Deep tunnelling of CD₃ in trichloro(methyl)germane

The CD₃ group of trichloro(methyl)germane (SMILES [CH3][Ge]([Cl])([Cl])[Cl]) turns about its C–Ge bond. In cm⁻¹, on 2π-periodic functions,

H = −2.62 d²/dφ² + V, V = 407(1 − cos 3φ)/2 − (1 − cos 6φ)/2.

V was fitted to MP2/def2-TZVP energies along a relaxed scan, and F = 2.62 comes from the reduced moment of inertia; the rounded numbers define H.

The ground state, of energy E₀, has period 2π/3. The lowest level whose state gains a phase exp(2πi/3) over that angle lies higher by δ. Bound δ without subtracting two energies. All claims are about this model, not about experiment.

Bounds on E₀, δ and the integrals M and R are rounded outwards (lower ones down, upper ones up), but the tabulated q± and ψ± to the nearest. Ratios, percentages and bounds on δ come from the printed numbers.

Put θ = 3φ, let ψ be the ground state, and write M = ∫ψ² dθ and R = ∫ψ⁻² dθ over one period. Write the other state as fψ, with f(θ + 2π) = exp(2πi/3)f(θ). Then δ = min 23.58∫ψ²|f′|²/∫ψ²|f|². Over any period f changes by √3|f|, so by Cauchy–Schwarz 3|f|² ≤ R∫ψ²|f′|², and δ ≥ 70.74/(MR). Since 4·1 < 407, V rises all the way from θ = 0 to π, and ψ falls. Now try f = 1 + (exp(2πi/3) − 1)t, with t(θ) = R⁻¹∫₀^θ ψ⁻². It has |f|² = 1 − 3t(1 − t), and ψ²t ≤ θ/R up to π, so ∫ψ²|f|² ≥ M − 3π²/R and δ ≤ 70.74/(MR − 3π²).

A rough E₀ is enough. With c = cos θ, exp(1.94c) has local energy 113.7543 − 157.7548c + 89.74569c² ≥ 44.4, which is Barta's lower bound. The state cos^8(θ/2) has ⟨c⟩ = 8/9 and energy 23.58·8²/60 + 407/18 − 17/(9·10) ≈ 25.15 + 22.61 − 0.19. So 44.4 ≤ E₀ ≤ 47.6.

Start at the barrier top with ψ = 1, ψ′ = 0, and follow ψ″ = qψ, q = (V − E₀)/23.58, into the well. By Sturm's comparison a larger q makes ψ larger. On 6 steps of 30°, use q₊ = (max V − 44.4)/23.58 or q₋ = (min V − 47.6)/23.58, with values of ψ± at each step's end:

θ | V | q₋ | q₊ | ψ₋ | ψ₊
180° to 150° | 407.0 to 379.5 | 14.07 | 15.38 | 3.64 | 3.96
150° to 120° | 379.5 to 304.5 | 10.89 | 14.21 | 21.4 | 28.6
120° to 90° | 304.5 to 202.5 | 6.569 | 11.03 | 93.0 | 173
90° to 60° | 202.5 to 101.0 | 2.265 | 6.705 | 264 | 763
60° to 30° | 101.0 to 27.0 | −0.8730 | 2.400 | 456 | 2200
30° to 0° | 27.0 to 0.0 | −2.019 | −0.7373 | held | 3890

The first entries are cosh(3.752π/6) and cosh(3.921π/6). ψ₋ is held constant from the step on which it would turn down, since the true ψ keeps rising. Integrating exactly, M ≤ 2∫ψ₊² ≤ 1.28×10⁷ and R ≤ 2∫ψ₋⁻² ≤ 0.535, which already proves δ ≥ 1.03×10⁻⁵ cm⁻¹. The table refines the steps, and its starred rows use 47.259 ≤ E₀ ≤ 47.26, from 11 plane waves and a Schur complement.

steps | M | R | δ | upper/lower | time
6 | [398000, 1.28×10⁷] | [0.510, 0.535] | [1.03×10⁻⁵, 0.000349] | 34 | 1 ms
20 | [1460000, 4520000] | [0.5114, 0.5172] | [3.02×10⁻⁵, 9.48×10⁻⁵] | 3.1 | 2 ms
100 | [2200000, 3080000] | [0.5121, 0.5152] | [4.45×10⁻⁵, 6.28×10⁻⁵] | 1.41 | 9 ms
500 | [2380000, 2850000] | [0.5123, 0.5149] | [4.82×10⁻⁵, 5.81×10⁻⁵] | 1.21 | 40 ms
2500 | [2420000, 2810000] | [0.5124, 0.5148] | [4.89×10⁻⁵, 5.71×10⁻⁵] | 1.17 | 200 ms
2500* | [2457000, 2477000] | [0.514515, 0.514541] | [5.550×10⁻⁵, 5.596×10⁻⁵] | 1.0083 | 200 ms
20000* | [2465500, 2468100] | [0.5145262, 0.5145301] | [5.5704×10⁻⁵, 5.5766×10⁻⁵] | 1.0011 | 1.4 s

At 2500 steps the rough E₀ accounts for 95% of ln(upper/lower). In the end E₀ is known to 0.001 cm⁻¹ and δ to 6.2×10⁻⁸, or 0.11% of itself; subtraction would need both levels to 10 digits (uncertified, it gives 5.5734×10⁻⁵). Half a tunnelling period of the CD₃ group in trichloro(methyl)germane is about 3.0×10⁻⁷ s. Mathieu's deep-well formula 141.48·√(2/π)·s^(3/4)·exp(−4√s), with s = 407/23.58 ≈ 17.2604 and the term −1(1 − cos 6φ)/2 ignored, gives 5.80×10⁻⁵, or 1.04 times the lower bound.

Gaps and ratios use the printed bounds unless stated. Intermediate decimals and uncertified values are each rounded from full precision. The final bounds are the row with 20000 steps, and the worked staircase is the first row.